An electron in an orthorhombic nanocrystal with 12 facets

In nm, the crystal is cut out by x ≤ 4, z ≤ 2, x + y ≤ 5 and y + z ≤ 3, with their images under all sign changes. Bound the lowest eigenvalue λ of the continuum −∇² with hard walls, and the confinement energy 38.1λ/m meV for an effective mass of m = 0.1 electron masses.

Bounds are rounded outwards (lower ones down, upper ones up). Gaps, percentages and energies in meV come from the printed bounds.

facet | copies | corners | area | distance from (0, 0, 0) | copies×area/distance
x = 4 | 2 | (4, −1, −2), (4, 1, −2), (4, 1, 2), (4, −1, 2) | 8 | 4 | 4
z = 2 | 2 | (−4, −1, 2), (4, −1, 2), (4, 1, 2), (−4, 1, 2) | 16 | 2 | 16
x + y = 5 | 4 | (4, 1, −2), (2, 3, 0), (4, 1, 2) | 4√2 | 5√2/2 | 32/5
y + z = 3 | 4 | (−2, 3, 0), (−4, 1, 2), (4, 1, 2), (2, 3, 0) | 12√2 | 3√2/2 | 32

The volume is 64/3 + 64/3 + 80/3 + 48 = 352/3, and a ball of that volume has a lower level (Faber–Krahn), so λ ≥ 1.070. A trial state that is constant on scaled copies of the surface gives λ ≤ π²Σ(area/distance)/(3×volume) ≈ π²×58.400/(3×117.33), at most 1.638.

The section at height z or −z has the area S = 40 − 8z − 2z² for 0 ≤ z ≤ 2. By Faber–Krahn in the plane it costs at least V = (2.4048255…)²π/S, so the lowest level of −f″ + Vf is a lower bound. With each slab's least V, integrate −f″ + Vf = 1.14f downwards from f(2) = 0:

down to z | largest S | V ≥ | −f′/f
1.9 | 17.58 | 1.03 | 10.0
1.8 | 19.12 | 0.950 | 4.99
1.7 | 20.62 | 0.881 | 3.31
1.6 | 22.08 | 0.822 | 2.46
1.5 | 23.50 | 0.773 | 1.95
1.4 | 24.88 | 0.730 | 1.59
1.3 | 26.22 | 0.692 | 1.34
1.2 | 27.52 | 0.660 | 1.14
1.1 | 28.78 | 0.631 | 0.974
1 | 30.00 | 0.605 | 0.839
0.9 | 31.18 | 0.582 | 0.722
0.8 | 32.32 | 0.562 | 0.619
0.7 | 33.42 | 0.543 | 0.527
0.6 | 34.48 | 0.526 | 0.442
0.5 | 35.50 | 0.511 | 0.363
0.4 | 36.48 | 0.498 | 0.288
0.3 | 37.42 | 0.485 | 0.216
0.2 | 38.32 | 0.474 | 0.146
0.1 | 39.18 | 0.463 | 0.077
0 | 40.00 | 0.454 | 0.0084

With no node and f still growing at the middle, λ ≥ 1.14. Among states even under x → −x, y → −y and z → −z, Liu's Crouzeix–Raviart bound (11095 faces) puts the first two levels above 1.29 and 2.41. Given the second, Lehmann–Goerisch turns each Ritz upper bound into a lower one, here with polynomials on 61 tetrahedra:

degree | functions | lower | upper | gap/upper | time
2 | 82 | 1.345 | 1.390 | 3.2% | 10 ms
3 | 274 | 1.3689 | 1.3710 | 0.15% | 30 ms
4 | 648 | 1.36997 | 1.37032 | 0.026% | 60 ms
6 | 2186 | 1.370161 | 1.370207 | 0.0034% | 0.4 s

With 1.370161 ≤ λ ≤ 1.370207, the energy is 522.031 to 522.049 meV, of which Faber–Krahn proves 78% and the slices 83%. The lowest level that is odd under x → −x lies in [1.87610, 1.87678], by the same method, so it is 192.74 to 193.03 meV higher. The lowest level that is odd under y → −y lies in [2.9605, 2.9619], by the same method, so it is 605.90 to 606.46 meV higher. The lowest level that is odd under z → −z lies in [3.4674, 3.4720], by the same method, so it is 799.0 to 800.9 meV higher.